Ground state of 6 particles with the Coulomb repulsion 1/r on a sphere under gravity

6 identical classical particles lie on the sphere ρ² + z² = 1, each with the energy U = 5(1 + z) (ρ is the distance from the z axis). Each of the 15 pairs adds v = 1/r, with r the straight-line distance. Enclose the lowest energy E₀ over all configurations.

Bounds, including the cost of any other n, are rounded outwards (lower ones down, upper ones up). Gaps come from the printed bounds.

The tangent in r² at r = 1.55 gives v ≥ 0.96774 − 0.13427r² (rounded outwards). All points lie in a ball of squared radius 1, so Σ_pairs r² ≤ 36, while U ≥ 0, and E₀ ≥ 9.6.

The best of 600 numerical descents (point group C5v), with its particles grouped by place on the meridian, and with distances and energies from the unrounded positions:
particles | ρ | z | azimuths φ (°) | nearest r | ΣU | Σv within
5 | 0.706 | −0.708 | 0 72 144 216 288 | 0.765 | 7.30682 | 9.74104
1 | 0 | −1 | – | 0.765 | 0 | 0
Pairs between rows add 6.53975. The total, verified and rounded up, gives E₀ ≤ 23.5877.

Let K(x, x′) = Σ_m K_m(s, s′) cos m(φ − φ′), s being the place on the meridian. If each K_m is a positive semidefinite form in a few functions of s, then Σ_ij K, with i = j included, is a sum of squares. Subtracting it and sharing the one-body terms among the pairs gives E₀ ≥ 15 min [v − 2K(x, x′) + W(x) + W(x′)] with W = [U − K(x, x)]/5. With functions adapted to the trial configuration above, a semidefinite program picks K at sampled positions, and the minimum is then bounded rigorously on small cells that cover all positions. Its dual, the relaxed optimum, is a pair distribution that no configuration need have. The table gives its (uncertified) particle count and mean z in zones cut midway between the rows above, omitting zones with under 0.01 and merging neighbours whose means nearly coincide. Gaps are relative to 6a|v′(a)| = 7.84, with a = 0.765 the median nearest distance.
functions for m = 0, 1, … | relaxed optimum | lower bound | gap | seconds
3 1 | 6 at −0.78 | 22.06 | 19% | 5.1
4 2 1 | 5.44 at −0.74, 0.56 at −1 | 23.154 | 5.5% | 5.3
6 3 2 2 | 5 at −0.71, 1 at −1 | 23.5849 | 0.036% | 7.6
7 5 4 3 2 1 | 5 at −0.71, 1 at −1 | 23.5848 | 0.037% | 6.7
Where the bound falls, the larger basis gained less than was lost in solving and verifying.

A harmonic costs nothing on a thin ring where its own sum vanishes. On the trial's largest row, the unrounded angles give Σ_ij cos m(φ − φ′) = 0 for m = 1 to 3. Most of the best kernel's gap of 0.0028 is lost in passing from sampled positions to whole cells.

The number n of particles with z > cos(7π/8) ≈ −0.924 is 5 in the trial and 5 in the best kernel's relaxed optimum. Once n is fixed, pairs with two, one or no particles there can have separate minima. For n = 5 a new kernel gives 10 × 1.570621 + 5 × 1.575894 ≥ 23.5856. One more kernel is made for n = 0 to 4 together and one for n = 6 (20 s in all), and each n takes the best bound from any kernel, the earlier ones included:
n | E, at least
0 to 2 | 23.7724
3 | 23.7246
4 | 23.6528
5 | 23.5856
6 | 23.6558
Every ground state thus has n = 5, and any other n costs at least 0.065 more. In all, 23.5856 ≤ E₀ ≤ 23.5877, a gap of 0.027% against the tangent's 178%.